Deep tunnelling of CD₃ in 1,1-dibromo-1-fluoroethane

The CD₃ group of 1,1-dibromo-1-fluoroethane (SMILES CC(F)(Br)Br) turns about its C–C bond. In cm⁻¹, on 2π-periodic functions,

H = −2.63 d²/dφ² + V, V = 1712(1 − cos 3φ)/2 + 11(1 − cos 6φ)/2.

V was fitted to MP2/def2-TZVP energies along a relaxed scan, and F = 2.63 comes from the reduced moment of inertia; the rounded numbers define H.

The ground state, of energy E₀, has period 2π/3. The lowest level whose state gains a phase exp(2πi/3) over that angle lies higher by δ. Bound δ without subtracting two energies. All claims are about this model, not about experiment.

Bounds on E₀, δ and the integrals M and R are rounded outwards (lower ones down, upper ones up), but the tabulated q± and ψ± to the nearest. Ratios, percentages and bounds on δ come from the printed numbers.

Put θ = 3φ, let ψ be the ground state, and write M = ∫ψ² dθ and R = ∫ψ⁻² dθ over one period. Write the other state as fψ, with f(θ + 2π) = exp(2πi/3)f(θ). Then δ = min 23.67∫ψ²|f′|²/∫ψ²|f|². Over any period f changes by √3|f|, so by Cauchy–Schwarz 3|f|² ≤ R∫ψ²|f′|², and δ ≥ 71.01/(MR). Since 4·11 < 1712, V rises all the way from θ = 0 to π, and ψ falls. Now try f = 1 + (exp(2πi/3) − 1)t, with t(θ) = R⁻¹∫₀^θ ψ⁻². It has |f|² = 1 − 3t(1 − t), and ψ²t ≤ θ/R up to π, so ∫ψ²|f|² ≥ M − 3π²/R and δ ≤ 71.01/(MR − 3π²).

A rough E₀ is enough. With c = cos θ, exp(4.18c) has local energy 453.4283 − 757.0594c + 402.5717c² ≥ 97.5, which is Barta's lower bound. The state cos^16(θ/2) has ⟨c⟩ = 16/17 and energy 23.67·16²/124 + 1712/34 + 11·33/(17·18) ≈ 48.87 + 50.35 + 1.19. So 97.5 ≤ E₀ ≤ 100.5.

Start at the barrier top with ψ = 1, ψ′ = 0, and follow ψ″ = qψ, q = (V − E₀)/23.67, into the well. By Sturm's comparison a larger q makes ψ larger. On 6 steps of 30°, use q₊ = (max V − 97.5)/23.67 or q₋ = (min V − 100.5)/23.67, with values of ψ± at each step's end:

θ | V | q₋ | q₊ | ψ₋ | ψ₊
180° to 150° | 1712.0 to 1600.1 | 63.35 | 68.21 | 32.3 | 37.8
150° to 120° | 1600.1 to 1292.3 | 50.35 | 63.48 | 1410 | 2490
120° to 90° | 1292.3 to 867.0 | 32.38 | 50.48 | 31100 | 109000
90° to 60° | 867.0 to 436.3 | 14.18 | 32.51 | 279000 | 2420000
60° to 30° | 436.3 to 117.4 | 0.7153 | 14.31 | 881000 | 2.20×10⁷
30° to 0° | 117.4 to 0.0 | −4.246 | 0.8421 | held | 7.01×10⁷

The first entries are cosh(7.959π/6) and cosh(8.259π/6). ψ₋ is held constant from the step on which it would turn down, since the true ψ keeps rising. Integrating exactly, M ≤ 2∫ψ₊² ≤ 2.46×10¹⁵ and R ≤ 2∫ψ₋⁻² ≤ 0.2513, which already proves δ ≥ 1.14×10⁻¹³ cm⁻¹. The table refines the steps, and its starred rows use 100.326 ≤ E₀ ≤ 100.328, from 15 plane waves and a Schur complement.

steps | M | R | δ | upper/lower | time
6 | [1.20×10¹², 2.46×10¹⁵] | [0.2421, 0.2513] | [1.14×10⁻¹³, 2.45×10⁻¹⁰] | 2100 | 1 ms
20 | [2.28×10¹³, 2.29×10¹⁴] | [0.2422, 0.2434] | [1.27×10⁻¹², 1.29×10⁻¹¹] | 10 | 2 ms
100 | [5.68×10¹³, 9.54×10¹³] | [0.24234, 0.24270] | [3.06×10⁻¹², 5.16×10⁻¹²] | 1.69 | 7 ms
500 | [6.79×10¹³, 7.99×10¹³] | [0.24238, 0.24264] | [3.66×10⁻¹², 4.32×10⁻¹²] | 1.18 | 40 ms
2500 | [7.04×10¹³, 7.71×10¹³] | [0.24239, 0.24263] | [3.79×10⁻¹², 4.17×10⁻¹²] | 1.10 | 200 ms
2500* | [7.07×10¹³, 7.20×10¹³] | [0.2426059, 0.2426109] | [4.065×10⁻¹², 4.140×10⁻¹²] | 1.018 | 200 ms
20000* | [7.126×10¹³, 7.143×10¹³] | [0.24260801, 0.24260877] | [4.0976×10⁻¹², 4.1075×10⁻¹²] | 1.0024 | 1.4 s

At 2500 steps the rough E₀ accounts for 81% of ln(upper/lower). In the end E₀ is known to 0.002 cm⁻¹ and δ to 9.9×10⁻¹⁵, or 0.24% of itself; subtraction would need both levels to 18 digits (uncertified, it gives 4.1025×10⁻¹²). Half a tunnelling period of the CD₃ group in 1,1-dibromo-1-fluoroethane is about 4.1 s. Mathieu's deep-well formula 142.02·√(2/π)·s^(3/4)·exp(−4√s), with s = 1712/23.67 ≈ 72.3278 and the term 11(1 − cos 6φ)/2 ignored, gives 4.73×10⁻¹², or 1.15 times the lower bound.

Gaps and ratios use the printed bounds unless stated. Intermediate decimals and uncertified values are each rounded from full precision. The final bounds are the row with 20000 steps, and the worked staircase is the first row.